Ground-state bootstrap of a Kerr oscillator with two-, three- and four-photon driving

A bosonic mode a has, with no cut-off on the number of quanta,
  H = a†²a² + 2a†a − 0.25(a†² + a²) − 0.25(a†³ + a³) − 0.25(a†⁴ + a⁴).
Bound its lowest eigenvalue E₀ on both sides.

Bounds, including derived ones, are rounded outwards (lower ones down, upper ones up). Widths and growth factors come from the printed numbers, and keep two significant digits.

Means are taken in a ground state, averaged over complex conjugation, so they are real. The equation of motion is
  [a, H] = −a†³ + 2a†a² − 0.75a†² − 0.5a† + 2a
For y(m, n) = ⟨a†ᵐaⁿ⟩, stationarity is the recursion
  n y(m + 3, n − 1) + 2(m − n) y(m + 1, n + 1) − m y(m − 1, n + 3) + 0.75n y(m + 2, n − 1) − 0.75m y(m − 1, n + 2) + 1.5n(n − 1) y(m + 2, n − 2) + 0.5n y(m + 1, n − 1) + (m − n)(m + n + 1) y(m, n) − 0.5m y(m − 1, n + 1) − 1.5m(m − 1) y(m − 2, n + 2) + 0.75n(n − 1) y(m + 1, n − 2) − 0.75m(m − 1) y(m − 2, n + 1) + n(n − 2)(n − 1) y(m + 1, n − 3) + 0.25n(n − 1) y(m, n − 2) − 0.25m(m − 1) y(m − 2, n) − m(m − 2)(m − 1) y(m − 3, n + 1) + 0.25n(n − 2)(n − 1) y(m, n − 3) − 0.25m(m − 2)(m − 1) y(m − 3, n) + 0.25n(n − 3)(n − 2)(n − 1) y(m, n − 4) − 0.25m(m − 3)(m − 2)(m − 1) y(m − 4, n) = 0
Some of its first cases, as ⟨[O, H]⟩ = 0, are
  O = a: −⟨a³⟩ + 2⟨a†a²⟩ − 0.75⟨a²⟩ + 1.5⟨a⟩ = 0
  O = a²: 2⟨a†a³⟩ − 1.5⟨a†a²⟩ + 3⟨a²⟩ − ⟨a†a⟩ − 1.5⟨a⟩ − 0.5 = 0
  O = a†a²: ⟨a⁵⟩ − 2⟨a†a⁴⟩ + 2⟨a†²a³⟩ + 0.75⟨a⁴⟩ − 1.5⟨a†a³⟩ − 2.5⟨a³⟩ + 3⟨a†a²⟩ − 1.5⟨a²⟩ − 0.5⟨a⟩ = 0
  O = a³: 6⟨a†a⁴⟩ − 3⟨a†²a³⟩ − 2.25⟨a†²a²⟩ + 12⟨a³⟩ − 10.5⟨a†a²⟩ − 4.5⟨a†a⟩ − 7.5⟨a⟩ − 1.5 = 0
No operator lowers the ground energy, so ⟨O†[H, O]⟩ ≥ 0:
  O = a: ⟨a⁴⟩ − 2⟨a†²a²⟩ + 0.75⟨a³⟩ + 0.5⟨a²⟩ − 2⟨a†a⟩ ≥ 0
  O = a†: −⟨a⁴⟩ + 2⟨a†²a²⟩ − 0.75⟨a³⟩ − 0.5⟨a²⟩ + 6⟨a†a⟩ + 2 ≥ 0
  O = a†a: 4⟨a⁴⟩ + 2.25⟨a³⟩ + ⟨a²⟩ ≥ 0
  O = a²: 2⟨a†a⁵⟩ − 4⟨a†³a³⟩ + 1.5⟨a†a⁴⟩ + 3⟨a⁴⟩ + ⟨a†a³⟩ − 6⟨a†²a²⟩ + 1.5⟨a³⟩ + 0.5⟨a²⟩ ≥ 0
  O = a†²: −2⟨a†a⁵⟩ + 4⟨a†³a³⟩ − 1.5⟨a†a⁴⟩ − 7⟨a⁴⟩ − ⟨a†a³⟩ + 30⟨a†²a²⟩ − 4.5⟨a³⟩ − 2.5⟨a²⟩ + 48⟨a†a⟩ + 12 ≥ 0

For a short certificate, H equals −0.227 + v†Gv, where the positive pivots of G's Gaussian elimination show that it is a sum of squares:
  v = (a², a†², a, a†, 1), G = [0.9207, −0.25, −0.0517, −0.129, −0.0915; −0.25, 0.0793, −0.121, 0.0517, 0.0362; −0.0517, −0.121, 1.639, −0.1947, −0.133; −0.129, 0.0517, −0.1947, 0.0438, 0.0296; −0.0915, 0.0362, −0.133, 0.0296, 0.0246], pivots ≈ 0.92, 0.011, 0.039, 8.0×10⁻⁴, 0.0037
So E₀ ≥ −0.227.

By themselves, squares O†O with O above degree 2 add nothing, since their leading terms can't cancel. They count in the rows that impose both ⟨O†O⟩ ≥ 0 and ⟨O†[H, O]⟩ ≥ 0. The table has the least and greatest ⟨H⟩ that the constraints allow, for all O up to a degree, from exactly checked semidefinite duals. The width between them is relative to 0.180, the best upper bound's gain over the best coherent state, whose energy is about 0.

constraints | free moments | lower | upper | width | seconds
squares only | 8 | −0.214 | none | — | 0.02
both, degree 2 | 9 | −0.214 | 0.086 | 1.7 | 0.03
both, degree 3 | 12 | −0.1814 | −0.136 | 0.25 | 0.06
both, degree 4 | 15 | −0.1803058 | −0.180284 | 1.2×10⁻⁴ | 0.09
both, degree 5 | 18 | −0.180303636 | −0.180303632 | 2.2×10⁻⁸ | 0.2

A trial state with 70 oscillator states gives E₀ ≤ −0.180303634. With constraints left out at degree 4, each bound's distance from the opposite end of the best interval, [−0.180303636, −0.180303634], grows by the factor in brackets:

restriction | lower | upper
O above degree 2 only annihilates | −0.205 (×11000) | 0.030 (×11000)
O above degree 2 has at most one creation operator | −0.192 (×5400) | 0.014 (×9900)
⟨O†[H, O]⟩ ≥ 0 only to degree 3, stationarity kept | −0.1803060 (×1.1) | −0.180271 (×1.7)
⟨O†O⟩ only to degree 3 | −0.18065 (×160) | −0.167 (×680)

With ⟨H⟩ at most the trial state's energy, the constraints bound other means, beside uncertified values.

mean of | certified at degree 4 | an optimum with squares only
a†a | [0.08004, 0.08006] | 0.055
a†²a² | [0.19473, 0.19476] | 0.25
a† + a | [0.27732, 0.27734] | 0.23
a†² + a² | [0.39320, 0.39323] | 0.35

The vacuum gives E₀ ≤ 0. On the Fock states |0⟩, |1⟩, |2⟩, |3⟩, |4⟩,
  H = [0, 0, −0.25√2, −0.25√6, −0.5√6; 0, 2, 0, −0.25√6, −0.5√6; −0.25√2, 0, 6, 0, −0.5√3; −0.25√6, −0.25√6, 0, 12, 0; −0.5√6, −0.5√6, −0.5√3, 0, 20],
and the vector (1, 0.05, 0.07, 0.05, 0.07) gives E₀ ≤ −0.137. The ratio ⟨a†²a²⟩/⟨a†a⟩² is in [30.380, 30.401], so the quanta are bunched. The variance of i(a† − a) is in [0.7668, 0.7670], below the vacuum's 1.